A particle in a floor plan of 13 rectangles

A B C D E F ·
G H I J K L M

The columns are 2, 2, 4, 3, 1, 3 and 2 wide, and the rows, from the top, 2 and 1 high. Bound the lowest eigenvalue λ of the continuum −∇² in the lettered region, with ψ = 0 on its walls. Is the five-point finite-difference eigenvalue a bound here?

Bounds are rounded outwards (lower ones down, upper ones up). Gaps and percentages come from the printed bounds.

Enlarging the region lowers λ, so the enclosing 17×3 box gives λ ≥ π²(1/289 + 1/9) ≥ 1.130. Rounding it into a disc of the same area 47 also lowers it (Faber–Krahn), so λ ≥ 2.4048²π/47 ≥ 0.3865. Along a wall-to-wall chord of length ℓ, the kinetic energy is at least π²/ℓ² per unit probability. Summed over the axis-parallel chords through a point, 1/ℓ² is 1/289 + 1/9 = 298/2601 in G, H, I, J, K and L; 1/225 + 1/9 = 26/225 in A, B, C, D, E and F; 1/289 + 1 = 290/289 in M. So λ ≥ 298π²/2601 ≥ 1.130.

The inscribed 15×3 rectangle ABCDEFGHIJKL gives λ ≤ 26π²/225 ≤ 1.141.

Hersch's method gives each shared edge its own number p, and adds p∫ψ² over that edge to the energy on one side and −p∫ψ² on the other, which changes nothing in total. Each rectangle then separates into intervals with these Robin coefficients at their ends (∞ at walls), and λ is at least the lowest rectangle's level. The table gives each interval's two coefficients and its ground state, with rounded constants and coordinates measured within the rectangle, and adds up the exact levels, each rounded down.

rectangle | x ends: ground state | y ends: ground state | level ≥
A | (∞, −0.471): sin(0.207x) | (0.605, ∞): sin(1.05(2−y)) | 0.0429 + 1.0968 = 1.1397
B | (0.471, −0.189): sin(0.209x + 0.42) | (0.604, ∞): sin(1.05(2−y)) | 0.0436 + 1.0962 = 1.1398
C | (0.189, 0.021): cos(0.209x − 0.74) | (0.604, ∞): sin(1.05(2−y)) | 0.0436 + 1.0962 = 1.1398
D | (−0.021, 0.185): cos(0.208x + 0.10) | (0.604, ∞): sin(1.05(2−y)) | 0.0434 + 1.0962 = 1.1396
E | (−0.185, 0.278): cos(0.201x + 0.74) | (0.61, ∞): sin(1.05(2−y)) | 0.0403 + 1.0999 = 1.1402
F | (−0.278, ∞): sin(0.231(3−x)) | (0.588, ∞): sin(1.04(2−y)) | 0.0535 + 1.0862 = 1.1397
G | (∞, −0.47): sin(0.211x) | (∞, −0.605): sin(1.05y) | 0.0444 + 1.0955 = 1.1399
H | (0.47, −0.189): sin(0.208x + 0.42) | (∞, −0.604): sin(1.05y) | 0.0434 + 1.0981 = 1.1415
I | (0.189, 0.021): cos(0.209x − 0.74) | (∞, −0.604): sin(1.05y) | 0.0436 + 1.0981 = 1.1417
J | (−0.021, 0.184): cos(0.208x + 0.10) | (∞, −0.604): sin(1.05y) | 0.0432 + 1.0981 = 1.1413
K | (−0.184, 0.298): cos(0.239x + 0.66) | (∞, −0.61): sin(1.04y) | 0.0569 + 1.0827 = 1.1396
L | (−0.298, 2.954): sin(0.0371(3−x) + 0.013) | (∞, −0.588): sin(1.07y) | 0.0013 + 1.1389 = 1.1402
M | (−2.954, ∞): sinh(2.95(2−x)) | (∞, ∞): sin(πy) | −8.7259 + 9.8696 = 1.1437

Hence λ ≥ 1.1396, set by D and K. Subdividing tightens this. Each row below uses the optimal p on its grid for the lower bound, and Rayleigh–Ritz with piecewise biquadratic functions for the upper one. Graded parts grow as 1:3:5:… from both ends.

parts per side | numbers p | functions | lower | upper | gap/upper | time
1 | 17 | 35 | 1.1401 | 1.1497 | 0.84% | 10 ms
2 equal | 86 | 173 | 1.1402 | 1.1413 | 0.096% | 20 ms
4 equal | 380 | 761 | 1.14026 | 1.14040 | 0.012% | 50 ms
8 equal | 1592 | 3185 | 1.140289 | 1.140329 | 0.0035% | 0.2 s
8 graded | 1592 | 3185 | 1.140307 | 1.140337 | 0.0026% | 0.1 s
16 graded | 6512 | 13025 | 1.1403158 | 1.1403213 | 0.00048% | 0.8 s

The certificate's 1.1396 closes 93% of the gap between the chords' 1.130 and the upper bound 1.1403213.

On a box, the five-point Laplacian always underestimates λ. On this region it gives, in floating point:

spacing | inner points | eigenvalue | verdict
1/2 | 149 | 1.1155426 | too low
1/3 | 364 | 1.1292696 | too low
1/4 | 673 | 1.1341019 | too low
1/6 | 1573 | 1.1375598 | too low
1/8 | 2849 | 1.1387701 | too low
1/12 | 6529 | 1.1396336 | too low
1/16 | 11713 | 1.1399352 | too low

So it is not an upper bound, and these grids don't refute it as a lower one.